15 spin-polarized electrons on Haldane's sphere at 2l = 26 with V₁ repulsion

N = 15 spin-polarized electrons share the 27 orbitals of one Landau level on a sphere, a finite shell with l = 13. That is the value 2l = (5/3) N + 1 of Jain's ν = 3/5 state. With n_m the number of pairs of angular momentum 2l − m (m odd), and Haldane's pseudopotentials V_m as coefficients,
H = n₁.
Bound the ground-state energy E.

Bounds are rounded outwards (lower ones down, upper ones up), and the certificate's constant down. Gaps come from the printed numbers.

The 13 numbers n_m ≥ 0 sum to 105. Spread evenly over the pair states they give 15.26, the mean energy of all 1.7×10⁷ states. The occupations 011110000011111110000011110 of the L_z orbitals give E ≤ 10.89. An unrestricted determinant (0.1 s) gives E ≤ 10.14. The best vector in 332,578 occupation states (30 s) gives E ≤ 8.27. Gaps to the best upper bound are given as shares of the 6.99 gained below that mean.

Minimizing ⟨H⟩ over mean n_m, under conditions that every state obeys, bounds E from below. The rank-k density multipole has the square G_k = 15 + 2 Σ R_k(m) n_m ≥ 0, where the 6j symbol in R_k(m) = 27(−1)^m{13 13 26−m; 13 13 k} makes it a polynomial in x = (26 − m)(27 − m)/364 − 1: R₁ = x, R₂ = (1092 x² + 3 x − 364)/725. The twelve holes form h_m = n_m − (1/9) w_m ≥ 0 pairs in a channel of w_m states, so n₁ ≥ 17/3, n₃ ≥ 47/9, n₅ ≥ 43/9 and so on.
The G_k with k ≤ 3 leave the bound at the trivial 0.
With G₁, …, G₄ alone, the minimum 0.71 has n₁ ≈ 0.719, n₃ ≈ 42.57, n₁₁ ≈ 38.62, n₁₃ ≈ 12.29 and n₂₅ ≈ 10.81, where R₄ ≈ −0.256, −0.338, 0.010, −0.285, 0.945 and G₁ = G₂ = G₃ = G₄ = 0. Dually, with rounded multipliers, every V_m ≥ 0.1873 + 0.6228 R₁ + 0.8546 R₂ + 0.7329 R₃ + 0.3177 R₄, and Σ R_k n_m ≥ −7.5, so E ≥ 105·0.1873 − 7.5·2.5280 ≥ 0.70.
With G₁, …, G₅ alone, the minimum 2.96 has n₁ ≈ 2.968, n₃ ≈ 36.83, n₉ ≈ 23.30, n₁₁ ≈ 20.52, n₁₉ ≈ 20.58 and n₂₁ ≈ 0.800, where R₅ ≈ −0.427, 0.009, −0.255, −0.340, 0.312, −0.069 and G₁ = G₂ = G₃ = G₄ = G₅ = 0. Dually, again with rounded multipliers, every V_m ≥ 0.2392 + 0.6685 R₁ + 0.8820 R₂ + 0.7858 R₃ + 0.4684 R₄ + 0.1487 R₅, so E ≥ 105·0.2392 − 7.5·2.9534 ≥ 2.96.
With G₁, …, G₁₀ alone, the minimum 3.11 has n₁ ≈ 3.11, n₃ ≈ 36.28, n₇ ≈ 2.38, n₉ ≈ 21.16, n₁₁ ≈ 17.24, n₁₃ ≈ 4.86, n₁₉ ≈ 16.83 and n₂₁ ≈ 3.13, where R₁₀ ≈ −0.114, −0.299, −0.132, −0.098, 0.269, −0.124, 0.188, −0.360 and G₁ = G₂ = G₃ = G₄ = G₅ = G₉ = G₁₀ = 0.
Each row gives the bound, and the multipole that its minimum violates most, both from unrounded n_m.
conditions | E ≥ | gap | worst multipole | time
G_k, k ≤ 3 | 0.00 | 118% | G₄ = −43 | <1 ms
G_k, k ≤ 4 | 0.71 | 108% | G₁₁ = −39 | 1 ms
G_k, k ≤ 5 | 2.96 | 76% | G₁₁ = −15 | 2 ms
G_k, k ≤ 6 | 2.96 | 76% | G₁₁ = −15 | 2 ms
G_k, k ≤ 8 | 2.96 | 76% | G₁₁ = −15 | 2 ms
G_k, k ≤ 10 | 3.11 | 74% | G₁₁ = −15 | 5 ms
G_k, k ≤ 12 | 3.83 | 64% | G₁₃ = −12 | 7 ms
G_k, k ≤ 16 | 4.57 | 53% | G₂₂ = −3.7 | 9 ms
G_k, k ≤ 20 | 4.57 | 53% | G₂₂ = −3.7 | 10 ms
G_k, k ≤ 26 | 4.58 | 53% | all ≥ 0 | 20 ms
all G_k, holes | 5.66 | 37% | all ≥ 0 | 0.2 s

A rounded certificate for the full linear program subtracts
h₁
from H, leaving the constant 5.66666 and pair energies ≥ 0.00000. So E ≥ 0 + 5.66666 ≥ 5.66. The best trial state's excess of 2.61 over that sits, by unrounded values, in h₁ (100%).

For cubic O, O†O + OO† has no three-body part, so it constrains the n_m too. Its positivity for O = a†a†a† (T1: 35 blocks up to 5×5, 70 ms) gives 6.04 (gap 32%). Adding O = a†a†a (T2: 39 blocks up to 13×13, 0.2 s) gives 7.66 (gap 8.7%). In all, 7.66 ≤ E ≤ 8.27, with the lower bound from the run with T2, whose own certificate isn't printed.

The mean n_m for m ≤ 19 at each optimum, and the structure factor from all the unrounded n_m (uncertified):
m | x | spread evenly | linear program | + T1, T2 | best trial
1 | 0.79 | 15.26 | 5.67 | 7.67 | 8.26
3 | 0.52 | 14.06 | 28.49 | 21.80 | 20.51
5 | 0.27 | 12.86 | 5.30 | 12.88 | 12.75
7 | 0.04 | 11.67 | 5.35 | 8.31 | 9.54
9 | −0.16 | 10.47 | 20.21 | 9.89 | 10.65
11 | −0.34 | 9.27 | 12.57 | 11.94 | 10.84
13 | −0.50 | 8.08 | 6.06 | 9.74 | 9.04
15 | −0.64 | 6.88 | 2.56 | 7.18 | 6.93
17 | −0.75 | 5.68 | 4.67 | 4.66 | 5.40
19 | −0.85 | 4.49 | 7.04 | 3.68 | 4.43
G_k/15 for k = 1, …, 12, linear program: 0, 0, 0, 0.50, 0, 1.35, 2.78, 0.97, 0, 0, 0, 0.
+ T1, T2: 0.00, 0.06, 0.14, 0.27, 0.55, 1.70, 1.16, 0.73, 0.51, 0.37, 0.23, 0.16.
Best trial: 0.00, 0.05, 0.18, 0.32, 0.70, 1.34, 1.18, 0.73, 0.52, 0.37, 0.27, 0.23.

Adding ⟨H⟩ ≤ 8.27 and extremizing each quantity proves that every ground state has 19.14 ≤ ⟨n₃⟩ ≤ 22.26, 11.22 ≤ ⟨G₆⟩ ≤ 30.78 and G₁ ≤ 2.06. As L(L + 1) = 182 G₁, its angular momentum is L ≤ 18, out of a possible 90.